Temple's bound for H₆⁵⁺ as a piece of the face-centred cubic lattice

Nuclei 1–6, each of charge 1, are fixed at (0,1,1), (0,2,0), (1,0,1), (1,1,0), (1,1,2) and (2,2,2), in units of 2.5/√2. An electron in ℝ³, at distances r₁, …, r₆ from them, has H = −½Δ − 1/r₁ − … − 1/r₆ in atomic units. We enclose its ground energy E from a trial function's mean ⟨H⟩ and variance σ².

Bounds are rounded outwards (lower ones down, upper ones up), and gaps come from the printed numbers. Each basis's ⟨H⟩ and Eckart's numerator are rounded up, and ρ and Eckart's denominator down.

The point group is C₁, and no two sites are equivalent. The distances, which the sums use unrounded, are
site | to 1 | to 2 | to 3 | to 4 | to 5 | to 6 | others' charge/distance, summed | ⟨H⟩ in its 1s orbital
1 | 0 | 2.5 | 2.5 | 2.5 | 2.5 | 4.33 | 1.83 | −2.29
2 | 2.5 | 0 | 4.33 | 2.5 | 4.33 | 5 | 1.46 | −1.94
3 | 2.5 | 4.33 | 0 | 2.5 | 2.5 | 4.33 | 1.66 | −2.13
4 | 2.5 | 2.5 | 2.5 | 0 | 3.54 | 4.33 | 1.71 | −2.18
5 | 2.5 | 4.33 | 2.5 | 3.54 | 0 | 2.5 | 1.71 | −2.18
6 | 4.33 | 5 | 4.33 | 4.33 | 2.5 | 0 | 1.29 | −1.78

If ρ is at most the next level, then ⟨(H−E)(H−ρ)⟩ ≥ 0, so E ≥ ⟨H⟩ − σ²/(ρ − ⟨H⟩) once ⟨H⟩ < ρ. Birman–Schwinger with N Sturmian shells on each of the 6 sites and a bounded tail certifies these floors under the first three levels:
N | lowest | second | third | time
2 | −3.62 | −3.58 | −3.56 | 70 ms
4 | −2.63 | −2.34 | −2.24 | 0.1 s
6 | −2.56 | −2.20 | −2.08 | 0.5 s
8 | −2.541 | −2.176 | −2.051 | 2.8 s
So take ρ = −2.18.

As a first trial function u, add up
2e^(−0.12r₁²) + 10e^(−r₁²);
3e^(−r₂²);
6e^(−r₃²);
e^(−0.12r₄²) + 6e^(−r₄²);
e^(−0.12r₅²) + 6e^(−r₅²);
e^(−r₆²).
With T = −½Δ and V = T − H, normalized u has ⟨T⟩ = 0.454, ⟨V⟩ = 2.829, ‖Tu‖² = 0.890, 2⟨Tu,Vu⟩ = 3.726 and ⟨V²⟩ = 9.061. So ⟨H⟩ is in [−2.376, −2.375] and σ² = ‖Hu‖² − ⟨H⟩² ≈ 0.890 − 3.726 + 9.061 − 5.642, from unrounded integrals, is at most 0.584, which gives E ≥ −2.376 − 0.584/0.195 ≥ −5.38.

Now give each site Gaussians with exponents 0.025×2.5ʲ, j = 0–31 for s, 1–10 for p, 1–6 for d and 2–4 for f; the interval integrals take 45 s. Temple uses the Ritz vector, and Lehmann's bound is Temple's maximized over the basis, which grows in j or in angular momentum, whichever gives the smaller σ². The split is the percentage of σ² within 0.12 of a site, from 0.12 to 1.2, and beyond 1.2 (uncertified).
basis | size | ⟨H⟩ | σ² ≤ | split | Temple | Lehmann | its gap/(−E)
s, j≤3 | 24 | −2.432 | 0.425 | 33/50/17 | −4.12 | −4.02 | 63%
s, j≤6 | 42 | −2.476 | 0.299 | 64/21/15 | −3.49 | −3.37 | 35%
s, j≤10 | 66 | −2.478 | 0.131 | 35/29/36 | −2.92 | −2.86 | 15%
sp, j≤10 | 246 | −2.530 | 0.0446 | 86/5/9 | −2.66 | −2.66 | 5.1%
sp, j≤15 | 276 | −2.5307 | 0.0102 | 40/22/38 | −2.560 | −2.558 | 1.1%
spd, j≤15 | 456 | −2.5327 | 0.00438 | 92/4/4 | −2.546 | −2.545 | 0.49%
spd, j≤20 | 486 | −2.53276 | 0.000759 | 55/20/25 | −2.5350 | −2.5348 | 0.081%
spd, j≤25 | 516 | −2.532769 | 0.000403 | 15/38/47 | −2.53392 | −2.53370 | 0.037%
spdf, j≤25 | 642 | −2.532820 | 7.75×10⁻⁵ | 60/21/19 | −2.53304 | −2.53301 | 0.0075%
spdf, j≤31 | 678 | −2.5328203 | 3.88×10⁻⁵ | 20/42/38 | −2.532931 | −2.532895 | 0.0029%
In the last row Temple's bound is 3.88×10⁻⁵/0.353 ≈ 0.00011 under ⟨H⟩, and beats the Sturmian floor −2.541.

Raising the top exponent from 23283 to 2.3×10⁶ divides σ² by 5.8 and lifts Temple's bound by 0.011, while the unrounded ⟨H⟩ moves by 7×10⁻⁹. A missing cusp costs variance in proportion to (charge × ψ)² at the site. The best ψ has |ψ| = 0.38 at {1}, |ψ| = 0.11 at {2}, |ψ| = 0.24 at {3}, |ψ| = 0.26 at {4}, |ψ| = 0.23 at {5} and |ψ| = 0.036 at {6}, which, counting every site, predicts shares of 43%, 4%, 17%, 20%, 16% and <1%; within 0.12 of the sites, the row spd, j≤15 has 43%, 4%, 18%, 20%, 15% and <1%.

Leaving out some of the 678 functions moves the two unrounded bounds as follows:
left out | ⟨H⟩ rises by | Lehmann falls by
j>10 | 6.0×10⁻⁶ | 0.10
exponents up to 0.0625 | 2.7×10⁻⁷ | 3.7×10⁻⁶
p | 0.0014 | 0.022
d | 0.0011 | 0.0089
f | 5.1×10⁻⁵ | 0.00069
those on {1} | 0.018 | 0.079
those on {2} | 0.0017 | 0.0034
those on {3} | 0.0072 | 0.024
those on {4} | 0.0089 | 0.013
those on {5} | 0.0067 | 0.0063
those on {6} | 0.00020 | 0.00083

The second level's floor from N = 2, −3.58, is under E itself and can't serve as ρ. With ρ = −2.34 from N = 4, Temple's last gap would be 0.00020 in place of 0.00011. Lehmann's method with two levels under ρ = −2.06 gives E ≥ −2.532876. Its floor for the second level, with the second Ritz value, puts that level in [−2.16215, −2.16189], which is [0.37067, 0.37099] above E. By Eckart's inequality, at most (⟨H⟩ − E)/(ρ − E) ≤ 5.6×10⁻⁵/0.352 ≤ 0.00016 of the last Ritz vector's squared norm lies outside the true state. Altogether −2.532876 ≤ E ≤ −2.5328203.